Density-matrix bounds for PS as its bond stretches, (11e, 8o)

The bond length is set to r = 1.6, 1.91, 2.3, 2.8, 3.2, 3.8 and 4.8 Å. At each point H is the Coulomb Hamiltonian of 11 electrons in the 8 natural orbitals of a ²B₂ CASSCF/cc-pVDZ solution, with 10 inner orbitals (6 a₁, 2 b₁, 2 b₂) kept full. This finite model is defined by its integrals in double precision, and its lower bounds say nothing about the continuum.

Orbitals at 1.91 Å (C2v labels; main atomic weights):
1 (a₁): mainly s (σ); S 3s 80%, P 3s 14%
2 (a₁): σ on P; P 3s 72%, S 3s 9%
3 (b₂): π; S 3p 72%, P 3p 27%
4 (a₁): σ; S 3p 56%, P 3p 40%
5 (b₁): π; S 3p 64%, P 3p 35%
6 (b₂): π*; P 3p 72%, S 3p 27%
7 (b₁): π*; P 3p 63%, S 3p 35%
8 (a₁): σ*; P 3p 44%, S 3p 33%

E(r) is H's lowest doublet eigenvalue, in millihartree (mEh) from −738.250 hartree. The correlation energy will mean its depth below Φ, the high-spin determinant of these orbitals with most weight in that state. How do the lower bounds hold up along this path, and what do they prove about its shape?

Energy bounds are rounded outwards (lower ones down, upper ones up). The gaps and percentages that follow come from the printed numbers, and are rounded up where marked ≤.

⟨H⟩ is linear in the one- and two-electron density matrices (the moments), so its minimum under conditions that every state obeys is a lower bound, here certified in interval arithmetic. The minimizing moments are called the optimum. With annihilators a, occupations n = a†a and their total N, ⟨B†B⟩ ≥ 0 for any linear combination B of monomials aa (D), a†a† (Q) or a†a (G). For aaa (T1) or a†aa (T2), the three-electron terms cancel in ⟨B†B + BB†⟩ ≥ 0. With S_z = S = 1/2, the sum rules are ⟨X(N↑ − 6)⟩ = ⟨X(N↓ − 5)⟩ = ⟨XS₊⟩ = 0 for X = 1 or a†a.

Full CI gives the trial state Ψ (²B₂), which is numerically exact, so the gaps below are the lower bounds' own slack.
r | natural occupations | weight of Φ | correlation energy | E ≤
1.6 Å | 2.00 1.99 1.99 1.99 1.96 1.01 0.05 0.02 | 0.96 | 45.9 | 51.692
1.91 Å | 2.00 1.99 1.98 1.97 1.92 1.02 0.09 0.03 | 0.93 | 68.1 | −68.140
2.3 Å | 2.00 1.99 1.96 1.93 1.78 1.04 0.23 0.07 | 0.83 | 105 | −35.560
2.8 Å | 2.00 2.00 1.99 1.76 1.36 1.01 0.65 0.25 | 0.51 | 166 | 21.396
3.2 Å | 2.00 2.00 2.00 1.49 1.14 1.00 0.86 0.51 | 0.30 | 227 | 39.267
3.8 Å | 2.00 2.00 2.00 1.21 1.04 1.00 0.96 0.79 | 0.18 | 304 | 46.330
4.8 Å | 2.00 2.00 2.00 1.05 1.01 1.00 0.99 0.95 | 0.14 | 375 | 47.956
At 2.8 Å, 3.2 Å, 3.8 Å and 4.8 Å, Φ is a poor reference. It may lie well above the Hartree–Fock determinant, which would make the relative gaps there look smaller.

Lower bounds, with each gap as a share of the correlation energy:
r | DQ | DQG | DQG+T1 | DQG+T1+T2
1.6 Å | −84.2 (296%) | 47.86 (8.3%) | 48.93 (6.0%) | 51.585 (0.23%)
1.91 Å | −309 (354%) | −73.88 (8.4%) | −72.68 (6.7%) | −68.456 (0.46%)
2.3 Å | −452 (397%) | −44.99 (9.0%) | −43.48 (7.5%) | −36.581 (0.97%)
2.8 Å | −587 (367%) | 11.23 (6.1%) | 13.72 (4.6%) | 19.846 (0.93%)
3.2 Å | −672 (313%) | 33.80 (2.4%) | 35.94 (1.5%) | 38.783 (0.21%)
3.8 Å | −758 (265%) | 44.959 (0.45%) | 45.892 (0.14%) | 46.298 (0.011%)
4.8 Å | −854 (241%) | 47.858 (0.026%) | 47.927 (0.0077%) | 47.954 (≤ 0.00054%)
mean seconds | 0.3 | 0.5 | 0.9 | 7.4

Next is the DQG optimum, uncertified. An eigenvalue is the least value of a condition's mean square over B with coefficients of norm 1 (– if above −10⁻⁵). At 2.3 Å, 2.8 Å and 3.2 Å another doublet is so close that the optimum may resemble a mixture of states.
r | DQG gap | largest difference from Ψ's occupations | T1 eigenvalue | T2 eigenvalue | gap closed by T1
1.6 Å | 3.832 | 0.0080 | −0.0021 | −0.0041 | 28%
1.91 Å | 5.74 | 0.019 | −0.0046 | −0.0073 | 21%
2.3 Å | 9.43 | 0.064 | −0.010 | −0.017 | 16%
2.8 Å | 10.166 | 0.29 | −0.021 | −0.031 | 24%
3.2 Å | 5.467 | 0.16 | −0.031 | −0.050 | 39%
3.8 Å | 1.371 | 0.050 | −0.048 | −0.097 | 68%
4.8 Å | 0.098 | 0.013 | −0.083 | −0.14 | 70%

At 1.91 Å, Ψ has the leading weights |22222100⟩ 0.926, |22220120⟩ 0.025, |22121210⟩ 0.015 (digits are occupations of that point's natural orbitals, in order). The DQG optimum violates T1, for example on orbitals 2 [σ on P], 5 [π] and 7 [π*]. Take B₁ = a₅↓a₂↓a₂↑ and B₂ = a₇↓a₇↑a₅↓ (braces are anticommutators).
rounded mean of | Ψ | DQG
{B₁†, B₁} = n₂↑n₂↓n₅↓ + (1−n₂↑)(1−n₂↓)(1−n₅↓) = 1 − n₂↑ − n₂↓ − n₅↓ + n₂↑n₂↓ + n₂↑n₅↓ + n₂↓n₅↓ | 0.9542 | 0.9526
{B₂†, B₂} = n₅↓n₇↑n₇↓ + (1−n₅↓)(1−n₇↑)(1−n₇↓) | 0.0049 | 0.0020
{B₁†, B₂} = [n₅↓ + (1−n₅↓)]a†₂↑a†₂↓a₇↓a₇↑ = a†₂↑a†₂↓a₇↓a₇↑ | −0.0552 | −0.0626
In the last column the cross term's size exceeds the Cauchy–Schwarz limit √(0.9526×0.0020) = 0.0436. For B = B₁ + 11B₂, ⟨B†B + BB†⟩ = 0.9526 + 121×0.0020 − 22×0.0626 = −0.1826, against 0.3327 in Ψ. Alone, this 2×2 block gives E ≥ −73.85, closing 0.5% of the gap.

That optimum also violates T2, for example on orbitals 4 [σ], 7 [π*] and 8 [σ*]. For B = a†₇↓a₈↑a₄↑, {B†, B} = n₄↑(1−n₇↓)n₈↑ + (1−n₄↑)n₇↓(1−n₈↑) = n₇↓ − n₄↑n₇↓ + n₄↑n₈↑ − n₇↓n₈↑ has the mean 0.0029 in Ψ, but −0.0013 in that optimum. Alone, this inequality gains next to nothing.

At 2.8 Å, where the DQG gap is largest in mEh, Ψ has the leading weights |22222100⟩ 0.509, |22220120⟩ 0.179, |22221110⟩ 0.139. The DQG optimum violates T1, for example on orbitals 3 [S 3pπ] and 6 [P 3pπ]. For B = a₆↓a₆↑a₃↓, {B†, B} = n₃↓n₆↑n₆↓ + (1−n₃↓)(1−n₆↑)(1−n₆↓) = 1 − n₃↓ − n₆↑ − n₆↓ + n₃↓n₆↑ + n₃↓n₆↓ + n₆↑n₆↓ has the mean 0.001 in Ψ, but −0.018 in that optimum. Alone, this inequality gives E ≥ 11.39, closing 1.6% of the gap.

That optimum also violates T2, for example on orbitals 5 [π], 6 [P 3pπ] and 7 [π*]. For B = a†₆↑a₇↓a₅↓, {B†, B} = n₅↓(1−n₆↑)n₇↓ + (1−n₅↓)n₆↑(1−n₇↓) = n₆↑ − n₅↓n₆↑ + n₅↓n₇↓ − n₆↑n₇↓ has the mean 0.017 in Ψ, but −0.017 in that optimum. Alone, this inequality gives E ≥ 11.28, closing 0.5% of the gap.

At 4.8 Å, Ψ has the leading weights |22211111⟩ 0.166, |22222100⟩ 0.136, |22220120⟩ 0.133. The DQG optimum violates T1, for example on orbitals 4 [σ], 5 [π], 7 [π*] and 8 [σ*]. Take B₁ = a₇↑a₄↓a₄↑ and B₂ = a₈↓a₅↑a₄↑.
rounded mean of | Ψ | DQG
{B₁†, B₁} = n₄↑n₄↓n₇↑ + (1−n₄↑)(1−n₄↓)(1−n₇↑) = 1 − n₄↑ − n₄↓ − n₇↑ + n₄↑n₄↓ + n₄↑n₇↑ + n₄↓n₇↑ | 0.338 | 0.461
{B₂†, B₂} = n₄↑n₅↑n₈↓ + (1−n₄↑)(1−n₅↑)(1−n₈↓) | 0.055 | 0.012
{B₁†, B₂} = [n₄↑ + (1−n₄↑)]a†₄↓a†₇↑a₈↓a₅↑ = a†₄↓a†₇↑a₈↓a₅↑ | 0.111 | 0.174
In the last column the cross term's size exceeds the Cauchy–Schwarz limit √(0.461×0.012) = 0.074. For B = B₁ − 2B₂, ⟨B†B + BB†⟩ = 0.461 + 4×0.012 − 4×0.174 = −0.187, against 0.114 in Ψ. Alone, this 2×2 block gives E ≥ 47.860, closing 2.0% of the gap.

One point's lower bound and another's upper bound enclose E(4.8 Å) − E(1.91 Å), which the trial energies put at 116.096.
conditions | at least | at most | width over that
DQG | 47.858 − (−68.140) = 115.998 | 47.956 − (−73.88) = 121.836 | 5.0%
DQG+T1 | 47.927 − (−68.140) = 116.067 | 47.956 − (−72.68) = 120.636 | 3.9%
DQG+T1+T2 | 47.954 − (−68.140) = 116.094 | 47.956 − (−68.456) = 116.412 | 0.27%
DQG proves that 1.91 Å is the lowest of these points in this orbital space, whereas DQ cannot rule out 1.6 Å, 2.3 Å, 2.8 Å, 3.2 Å, 3.8 Å or 4.8 Å.